A trapped particle with a non-parabolic dispersion

(a) A particle on the line has the energy K + x², with ħ = 1 and K = 2p⁴ + p² + 9p, where p is its momentum. Enclose its lowest level, written E₀.
(b) As in (a), with K = 2p⁴ + 9p² + 9p.

Bounds are rounded outwards (lower ones down, upper ones up). Gaps and percentages come from the rounded numbers as printed.

(a) In momentum space the trap acts as the kinetic energy and K as the potential. Renaming p as x gives H = −d²/dx² + V. Here V = 2x⁴ + x² + 9x.

For real W(x), integrating ‖ψ′ + Wψ‖² by parts gives H = A†A + U, with A = d/dx + W and U = V + W′ − W². As A†A ≥ 0, E₀ ≥ inf U, and a number lies under U if the difference can be written with no negative term.

With W = ax², U = (2 − a²)x⁴ + x² + (2a + 9)x, and inf U is largest near a = −0.913. For W = −x²,
  W′ = −2x and W² = x⁴
  U = x⁴ + x² + 7x
  U + 41/8 = x⁴ + x² + 7x + 41/8 = (x + 1)²[(x − 1)² + 1] + 2(x + 5/4)² ≥ 0
so E₀ ≥ −41/8 = −5.125.

With W = bx² + a, U = (2 − b²)x⁴ + (1 − 2ab)x² + (2b + 9)x − a², and inf U is largest near a = 0.966 and b = −1.41. For W = 1 − 7x²/5,
  W′ = −14x/5 and W² = 49x⁴/25 − 14x²/5 + 1
  U = x⁴/25 + 19x²/5 + 31x/5 − 1
  U + 53/15 = x⁴/25 + 19x²/5 + 31x/5 + 38/15 = (2883/760)(x + 76/93)² + x⁴/25 + x²/152 ≥ 0
so E₀ ≥ −53/15 > −3.534.

With W = kx² + bx + a, U = (2 − k²)x⁴ − 2bkx³ + (−2ak − b² + 1)x² + (−2ab + 2k + 9)x + b − a², and inf U is largest near a = 1.98, b = 1.38 and k = −1.05. For W = −53x²/50 + 137x/100 + 197/100,
  W′ = 137/100 − 53x/25 and W² = 2809x⁴/2500 − 7261x³/2500 − 4599x²/2000 + 26989x/5000 + 38809/10000
  U = 2191x⁴/2500 + 7261x³/2500 + 6599x²/2000 + 7411x/5000 − 25109/10000
  U + 549/200 = (2191/2500)(x² + 7261x/4382 + 1/2)² + (3/200)(x + 1)² + 787x²/438200 ≥ 0
so E₀ ≥ −549/200 = −2.745.

Upper bound. The mean energy of any trial state is at least E₀. Take ψ = φ = e^(−3(x + 4/5)²/2), so that ψ′/φ = −3x − 12/5. Averaging over the normalized φ², x is Gaussian with mean −4/5 and variance 1/6, so ⟨x⟩ = −4/5, ⟨x²⟩ = 121/150 and ⟨x⁴⟩ = 8497/7500. Then
  kinetic = ⟨9x² + 72x/5 + 144/25⟩ = 363/50 − 288/25 + 144/25 = 3/2
  potential = ⟨2x⁴ + x² + 9x⟩ = 8497/3750 + 121/150 − 36/5 = −7739/1875
and E₀ ≤ 3/2 − 7739/1875 = −9853/3750 < −2.627.

So −2.745 ≤ E₀ ≤ −2.627, a gap of 3.5% of the zero-point energy (3.33). Numerically (uncertified) E₀ ≈ −2.6868. On the same scale the lower bounds −5.125, −3.534 and −2.745 miss it by 73%, 25% and 1.7%, and the upper by 1.8%.

(b) Here V = 2x⁴ + 9x² + 9x.

With W = ax², U = (2 − a²)x⁴ + 9x² + (2a + 9)x, and inf U is largest near a = −1.41. For W = −x²,
  W′ = −2x and W² = x⁴
  U = x⁴ + 9x² + 7x
  U + 7/5 = x⁴ + 9x² + 7x + 7/5 = (35/4)(x + 2/5)² + x⁴ + x²/4 ≥ 0
so E₀ ≥ −7/5 = −1.4.

With W = bx + a, U = 2x⁴ + (9 − b²)x² + (9 − 2ab)x + b − a², and inf U is largest near a = 1.40 and b = 3.22. For W = 16x/5 + 7/5,
  W′ = 16/5 and W² = 256x²/25 + 224x/25 + 49/25
  U = 2x⁴ − 31x²/25 + x/25 + 31/25
  U − 1 = 2x⁴ − 31x²/25 + x/25 + 6/25 = 2(x² − 1/3)² + (7/75)(x + 3/14)² + 17/1260 ≥ 0
so E₀ ≥ 1.

With W = kx² + bx + a, U = (2 − k²)x⁴ − 2bkx³ + (−2ak − b² + 9)x² + (−2ab + 2k + 9)x + b − a², and inf U is largest near a = 1.33, b = 3.02 and k = −0.467. For W = −x²/2 + 3x + 53/40,
  W′ = 3 − x and W² = x⁴/4 − 3x³ + 307x²/40 + 159x/20 + 2809/1600
  U = 7x⁴/4 + 3x³ + 53x²/40 + x/20 + 1991/1600
  U − 49/40 = 7x⁴/4 + 3x³ + 53x²/40 + x/20 + 31/1600 = (7/4)x²(x + 6/7)² + (11/280)(x + 7/11)² + 61/17600 ≥ 0
so E₀ ≥ 49/40 = 1.225.

Upper bound. Take ψ = φ = e^(−7(x + 2/5)²/4), so that ψ′/φ = −7x/2 − 7/5. Averaging over the normalized φ², x is Gaussian with mean −2/5 and variance 1/7, so ⟨x⟩ = −2/5, ⟨x²⟩ = 53/175 and ⟨x⁴⟩ = 6859/30625. Then
  kinetic = ⟨49x²/4 + 49x/5 + 49/25⟩ = 371/100 − 98/25 + 49/25 = 7/4
  potential = ⟨2x⁴ + 9x² + 9x⟩ = 13718/30625 + 477/175 − 18/5 = −13057/30625
and E₀ ≤ 7/4 − 13057/30625 < 1.324.

So 1.225 ≤ E₀ ≤ 1.324, a gap of 2.9% of the zero-point energy (3.46). Numerically (uncertified) E₀ ≈ 1.3149. On the same scale the lower bounds −1.400, 1.000 and 1.225 miss it by 78%, 9.1% and 2.6%, and the upper by 0.26%.